Grand potential of free fermions on a three-dimensional net with coordination 4 and 6 at T = 1/2

The infinite net has sites A, B and C in each cell (r₁,r₂,r₃). The bonds are A–B, A–B(0,1,0), A–B(0,1,−1), A–C, A–C(0,0,−1), A–C(0,1,−1), B–C(1,0,0) and their translates, where a bare letter means cell 0. Spinless fermions hop with the one-particle matrix h, whose elements are −1 on every bond, with site energies 1 measured from the chemical potential. With Boltzmann's constant 1, bound W = 1/2 − T ln 2 − Ω, where Ω is the grand potential per site.

Bounds are rounded outwards (lower ones down, upper ones up), and the gaps between them come from the printed numbers.

Over h's eigenvalues ε, Ω = ⟨ε⟩/2 − T⟨ln 2cosh(ε/2T)⟩. So W is the mean of g(x) = (1/2) ln cosh(√x) over the spectrum of x = h². As a sum of T ln(1 + x/ν²) over Matsubara frequencies ν, g has derivatives of alternating sign. The absolute entries of h map the site weights (4, 3, 3) to (22, 18, 18), at most 6 times as much, so x ≤ 36.

Summing the squares in a row of hᵏ gives the diagonal of h²ᵏ.
At A, h²: 7×1² = 7; h⁴: 7² + 12×2² + 6×1² = 103; h⁶: 19² + 6×14² + 6×6² + 6×4² + 6×3² + 18×2² + 6×1² = 1981; h⁸: 103² + 6×48² + 6×46² + 6×22² + 6×16² + 24×8² + 8×6² + 12×4² + 24×3² + 6×1² = 43807.
At B and C, h²: 5×1² = 5; h⁴: 5² + 7×2² + 12×1² = 65; h⁶: 3×14² + 13² + 10² + 3×6² + 3×4² + 12×3² + 18×2² + 6×1² = 1199; h⁸: 65² + 3×48² + 3×40² + 32² + 6×25² + 6×22² + 3×16² + 18×8² + 10×6² + 12×4² + 12×3² + 15×2² + 6×1² = 26261.

For k = 0, 1, …, the moments mₖ = ⟨xᵏ⟩ begin 1, 17/3, 233/3, 4379/3, 96329/3, 2318087/3, 59055275/3, 1565125145/3. The means of (36 − x)xᵏ begin 91/3, 379/3, 4009/3, 61315/3, 1149757/3, 24395857/3.

A Gauss, Radau or Lobatto rule replaces the spectrum by a few weighted nodes with the same moments up to order K, fixing none, one or both ends of x's range as nodes. The others are the roots of a polynomial that is orthogonal under the weight which vanishes at those ends. The rule integrates a Hermite interpolant of g, whose remainder has one sign, so rules with a node at 0 give lower bounds and the others upper bounds.
K = 1: Lobatto gives (91/108) g(0) + (17/108) g(36), so W ≥ 0.417.
   Gauss gives g(17/3), so W ≤ 0.848.
K = 2: Radau gives (410/699) g(0) + (289/699) g(233/17), so W ≥ 0.622.
   Radau gives 0.9528 g(379/91) + (410/8691) g(36) ≈ 0.6500 + 0.1252, so W ≤ 0.776.
K = 3: Lobatto gives 0.5108 g(0) + 0.4698 g(4009/379) + 0.01937 g(36) ≈ 0 + 0.6015 + 0.0514, so W ≥ 0.652.
   Gauss, from the roots of 205x² − 4588x + 10077, gives 0.8167 g(2.469) + 0.18334 g(19.912) ≈ 0.376 + 0.346, so W ≤ 0.722.
K = 4: Radau, from the roots of 3359x² − 102881x + 544836, gives 0.4088 g(0) + 0.4947 g(6.810) + 0.09646 g(23.82) ≈ 0 + 0.475 + 0.202, so W ≥ 0.677.
   Radau, from the roots of 36863x² − 676709x + 1194384, gives 0.7562 g(1.978) + 0.2347 g(16.38) + 0.009051 g(36) ≈ 0.292 + 0.394 + 0.024, so W ≤ 0.710.
K = 5: Lobatto, from the roots of 597192x² − 15828839x + 70820549, gives 0.3713 g(0) + 0.495275 g(5.69988) + 0.12905 g(20.806) + 0.004409 g(36) ≈ 0 + 0.42165 + 0.24960 + 0.01170, so W ≥ 0.682.
   Gauss, from the roots of 47727x³ − 1842323x² + 16257596x − 18704802, gives 0.64875 g(1.350) + 0.29205 g(11.105) + 0.059196 g(26.15) ≈ 0.182 + 0.386 + 0.131, so W ≤ 0.699.

Gaps are relative to the last row's midpoint, W ≈ 0.692, and some odd K are skipped.
K | W ≥ | W ≤ | gap/W
6 | 0.6878 | 0.6959 | 1.2%
7 | 0.6892 | 0.6935 | 0.62%
8 | 0.6905 | 0.6928 | 0.33%
10 | 0.69125 | 0.69188 | 0.091%
12 | 0.69145 | 0.69164 | 0.027%
14 | 0.691511 | 0.691565 | 0.0078%
These rules and 14 exact moments took 0.4 s. The high-temperature series begins 17/12 − 233/72 + 4379/270 − 1637593/15120 ≈ −93.91, with growing terms. Over a range of T, K = 8 gives:
T | W ≥ | W ≤
2 | 0.314945 | 0.314946
1 | 0.508433 | 0.508466
1/2 | 0.6905 | 0.6928
1/4 | 0.811 | 0.828
1/8 | 0.875 | 0.911

The derivatives of ½√x tanh(√x/2T) and of √x alternate too. At K = 14, the first gives the energy −0.42003 ≤ ⟨H − μN⟩ ≤ −0.41957 per site, hence for the entropy s = (⟨H − μN⟩ − Ω)/T, 0.2361 ≤ s ≤ 0.2372. The second gives −0.485 ≤ Ω ≤ −0.461 at T = 0.